Quantum Max Cut on a graph with 10 vertices and 17 edges

On 10 qubits, hᵢⱼ = (1 − SWAPᵢⱼ)/2 projects on a singlet. Bound the top eigenvalue λ of Σ hᵢⱼ over the 17 edges 1–2, 1–3, 1–4, 2–3, 2–10, 3–4, 4–5, 5–6, 5–7, 5–9, 6–7, 6–9, 7–8, 7–10, 8–9, 8–10, 9–10.

Bounds are rounded outwards (lower ones down, upper ones up). Percentages come from the printed bounds, and the share of λ that the matching achieves is rounded down.

Any state's score bounds λ from below. A maximum cut, {1,3,5,6,8,10} | {2,4,7,9}, misses 1–3, 5–6, 8–10, and scores 14/2 as a product state. Singlets on the matching 1–3, 2–10, 4–5, 6–9, 7–8 leave 1/4 on the other edges, and score 5 + 12/4 = 8.

From above, a star of d edges has Σh ≤ (d+1)/2, so the positive parts of 2⟨h⟩ − 1 form a fractional matching. Its dual, yᵢ + yⱼ ≥ 1 with y = 1/2 on every vertex, gives λ ≤ (17 + 5)/2 = 11.

Squares of Hermitian operators are nonnegative, and expand by h² = h and {hᵢⱼ, hᵢₖ} = (hᵢⱼ + hᵢₖ − hⱼₖ)/2. Images are under the 8 symmetries generated by (1 3), (7 9) and (2 4)(5 10)(6 8).
  (2 − (h₁,₂ + h₂,₃ + h₂,₁₀))² = 4 − 2(h₁,₂ + h₂,₃ + h₂,₁₀) − 0.5(h₁,₃ + h₁,₁₀ + h₃,₁₀), weight 24, 2 images
  (6 − 2(h₅,₇ + h₇,₁₀) − 3(h₆,₇ + h₇,₈))² = 36 − 12(h₅,₇ + h₇,₁₀) − 16.5(h₆,₇ + h₇,₈) − 3(h₅,₆ + h₅,₈ + h₆,₁₀ + h₈,₁₀) − 2h₅,₁₀ − 4.5h₆,₈, weight 3, 2 images
  (5 − 3h₂,₁₀ − 2(h₇,₁₀ + h₈,₁₀ + h₉,₁₀))² = 25 − 12h₂,₁₀ − 9(h₇,₁₀ + h₈,₁₀ + h₉,₁₀) − 3(h₂,₇ + h₂,₈ + h₂,₉) − 2(h₇,₈ + h₇,₉ + h₈,₉), weight 2, 2 images
  (3 − 2(h₁,₂ + h₁,₃ + h₂,₃))² = 9 − 6(h₁,₂ + h₁,₃ + h₂,₃), weight 4, 2 images
  (3 − 2(h₅,₆ + h₅,₇ + h₆,₇))² = 9 − 6(h₅,₆ + h₅,₇ + h₆,₇), weight 3, 4 images
The weighted sum is ≥ 0, with constant 2×24×4 + 2×3×36 + 2×2×25 + 2×4×9 + 4×3×9 = 688. Dropping non-edges, each coefficient of −h should reach 72:
  1–2, 1–4, 2–3, 3–4: 24×2 + 4×6 = 72
  1–3: 2×24×0.5 + 2×4×6 = 72
  2–10, 4–5: 24×2 + 2×12 = 72
  5–6, 8–10: 2×3×3 + 2×9 + 2×3×6 = 72
  5–7, 5–9, 7–10, 9–10: 3×12 + 2×9 + 3×6 = 72
  6–7, 6–9, 7–8, 8–9: 3×16.5 + 2×2 + 3×6 = 71.5, short by 0.5 each
Since h ≤ 1, λ ≤ (688 + 2)/72 < 9.5834.

Diagonalization certifies 8.86453 ≤ λ ≤ 8.86454. Measured from the lower end, the stars are 24% off and these squares 8.1%. At level k of a hierarchy, a semidefinite program finds the best sum of squares of degree-k polynomials in Paulis or swaps:
  Pauli level 1 (18 moments): λ ≤ 12.5001, 41% off
  swap level 1 (179 moments): λ ≤ 9.0890, 2.5% off
  Pauli level 2 (179 moments, 0.1 s): λ ≤ 8.9499, 0.96% off
  swap level 1 plus products of two edges (503 moments, 0.6 s): λ ≤ 8.86471, 0.0020% off

Uncertified ⟨h⟩ at swap level 1 (in brackets, the top eigenstate), for one edge of each symmetry class: 0.58 (0.67) on 1–2, 0.27 (0.00) on 1–3, 0.70 (0.61) on 2–10, 0.27 (0.04) on 5–6, 0.53 (0.58) on 5–7, 0.61 (0.64) on 6–7. Summed before rounding, the relaxation puts 5.088 on 5–6, 5–7, 5–9, 6–7, 6–9, 7–8, 7–10, 8–9, 8–10, 9–10, whose top eigenvalue is ≈ 5.000. That constraint alone gives 9.0303, closing 26% of the gap.

Total spin 5 scores 0. For each lower total spin S, the top eigenvalue, and its bound from swap level 1 with ⟨hS²⟩ = S(S+1)⟨h⟩ imposed:
  S = 4, irrep [9,1], dimension 10 − 1 = 9: x/2 ≈ 3.186, where x² − 7x + 4 = 0; bound 3.195
  S = 3, irrep [8,2], dimension 45 − 10 = 35: 5.651; bound 5.836
  S = 2, irrep [7,3], dimension 120 − 45 = 75: 7.582; bound 7.768
  S = 1, irrep [6,4], dimension 210 − 120 = 90: 8.865; bound 8.973
  S = 0, irrep [5,5], dimension 252 − 210 = 42: 8.802; bound 9.031
Only S = 0 and 1 have bounds reaching λ.

By the printed squares alone, the matching achieves 8/9.5834 ≥ 83.4% of λ.